Is there a gap in a qubit chain with the moves 100 ↔ 110 and 101 ↔ 111?

Each site of an infinite chain has the states |0⟩, |1⟩, and H = Σhᵢ, where hᵢ acts on 3 consecutive sites as P₁ + P₂ + (1/2)P₃, with orthogonal projectors on
P₁: |100⟩ − 2|110⟩
P₂: |101⟩ − 3|111⟩
P₃: the span of |001⟩, |010⟩, |011⟩
Bound Δ, the infimum of the positive spectrum over all finite defects and domain walls between zero-energy states.

All bounds are rounded outwards (lower ones down, upper ones up). The percentage width comes from the printed bounds, as does the percentage after “at least”, which is rounded down.

Up to period 3, the repeating pattern on which no term acts is 0.

Upper bounds. H maps a finite defect in such patterns only to other shapes and positions of it, and any positive level among these is at least Δ. A search of hundreds of defects for low levels gave this example:
- …000 1 000… reaches more than 1000 shapes. Keeping 3, 10, 40, 200, 1000 of them, always adding the narrowest neighbour (widths up to 3, 5, 7, 9, 11), and minimizing ⟨H²⟩/⟨H⟩, which ignores zero modes, gives Δ ≤ 1.0228, 1.01926, 1.01925, 1.01925, 1.01925.

On 4 sites, h₁+h₂ splits the strings on which it acts into connected classes:
0001: 1/2
0010 (and 1 more with this spectrum): 1
0100 0110 (and 1 more with this spectrum): [[7,−4], [−4,13]]/10, eigenvalues 1/2, 3/2
1000 1010 1100 1110: [[2,0,−4,0], [0,6,0,−3], [−4,0,10,−4], [0,−3,−4,17]]/10, characteristic polynomial 500x⁴ − 1750x³ + 1785x² − 540x + 9, eigenvalues 0.0177, 0.512, 1.02, 1.95
1001 1011 1101 1111: [[7,0,−4,0], [0,6,0,−3], [−4,0,9,−3], [0,−3,−3,18]]/10, characteristic polynomial 400x⁴ − 1600x³ + 2084x² − 1038x + 171, eigenvalues 0.354, 0.536, 1.15, 1.96

On 5 sites, h₁+h₂+h₃ has these classes:
00001: 1/2
00010 (and 1 more with this spectrum): 1
00100 00110 (and 1 more with this spectrum): [[6,−2], [−2,9]]/5, eigenvalues 1, 2
01000 01010 01100 01110: [[7,0,−4,0], [0,11,0,−3], [−4,0,15,−4], [0,−3,−4,22]]/10, characteristic polynomial 2000x⁴ − 11000x³ + 20640x² − 15550x + 3901, eigenvalues 0.518, 1.01, 1.52, 2.45
01001 01011 01101 01111: [[12,0,−4,0], [0,11,0,−3], [−4,0,14,−3], [0,−3,−3,23]]/10, characteristic polynomial 200x⁴ − 1200x³ + 2542x² − 2261x + 718, eigenvalues 0.854, 1.04, 1.65, 2.46
10000 10010 10100 10110 11000 11010 11100 11110: [[2,0,0,0,−4,0,0,0], [0,12,0,0,0,−4,0,0], [0,0,8,−4,0,0,−3,0], [0,0,−4,14,0,0,0,−3], [−4,0,0,0,10,0,−4,0], [0,−4,0,0,0,14,0,−3], [0,0,−3,0,−4,0,19,−4], [0,0,0,−3,0,−3,−4,26]]/10, eigenvalues 0.0192, 0.514, 0.866, 1.03, …
10001 10011 10101 10111 11001 11011 11101 11111: [[7,0,0,0,−4,0,0,0], [0,12,0,0,0,−4,0,0], [0,0,7,−3,0,0,−3,0], [0,0,−3,15,0,0,0,−3], [−4,0,0,0,15,0,−4,0], [0,−4,0,0,0,14,0,−3], [0,0,−3,0,−4,0,18,−3], [0,0,0,−3,0,−3,−3,27]]/10, eigenvalues 0.477, 0.555, 0.867, 1.38, …

A short certificate, checked exactly, is M = 0.2{h₁,h₂} + 0.8{h₂,h₃} + {h₁,h₃} + ΣᵢΣ_P aᵢ(P) g(P) Pᵢ ≥ 0, where h = Σg(P) P:
projector | g | a₁, a₂, a₃ | g − Σa
P₁ | 1 | 0.1, 0.6, −0.17 | 0.47
P₂ | 1 | 0.4, 0.8, −0.67 | 0.47
P₃ | 1/2 | 0, 0.01, 0.02 | 0.47
The anticommutators have total weight 1 at each distance up to 2, as in H², and farther terms commute and have products ≥ 0. So the translates of M add up to at most H² − 0.47H, and Δ ≥ 0.47.

Lower bounds. Let εₘ be the least nonzero level of m consecutive terms with open ends. Terms more than 2 apart commute, so their products are ≥ 0, and ‖h‖ ≤ 1. Squaring the block and adding its translates, as Knabe did, then gives Δ ≥ (mεₘ − 2²)/(m − 2), which no length below makes positive. More flexibly, a semidefinite program makes Σᵢⱼhᵢhⱼ/(m − |i − j|) − γΣhᵢ/m + Y⊗1 − 1⊗Y ≥ 0 on the block, where Y acts on the excited states of m − 1 terms, within each class of strings that they connect. Over all translates Y cancels and only distant products are missing, so H² ≥ γH and Δ ≥ γ.
m | largest matrix | εₘ ≥ | in the class of | unknowns in Y | γ | seconds
3 | 8 | 0.0191 | 10000 | 29 | 1.002 | 0.06
4 | 16 | 0.0192 | 100000 | 101 | 1.0181 | 0.09
5 | 32 | 0.0192 | 1000000 | 373 | 1.01919 | 0.2
6 | 64 | 0.0192 | 10000000 | – | not run | 0.03
7 | 128 | 0.0192 | 100000000 | – | not run | 0.05
8 | 256 | 0.0192 | 1000000000 | – | not run | 0.1

What mattered at m = 5. Each version of that inequality is limited by a worst block state (uncertified), whose products at distance 0, 1, … add up to about the best γ, in units of its energy. With Y = 0 it has 41, 55, 4, <1, ≈0% of its energy on successive terms, whereas Y forces equal shares.
version | % of its energy in the leading parts of h | products by distance | γ
Y = 0 | P₁: 63, P₂: 33, P₃: 4 | 0.979, −1.276, 0.104, 0.004, 0.0002 | none
no products beyond distance 2 | P₃: 98, P₁: 1, the rest: 1 | 0.508, 0.477, 0.020 | 1.005
full | P₃: 98, P₁: 1, P₂: 1 | 0.509, 0.479, 0.019, 0.011, 0.001 | 1.01919

So 1.01919 ≤ Δ ≤ 1.01925, a width of 0.0059% of the upper bound. The level ε₈ ≤ 0.0193, with 40, 55, 5, <1, ≈0, ≈0, ≈0, ≈0% of its energy on successive terms, lies at least 98% below Δ: the ends put it inside the bulk gap.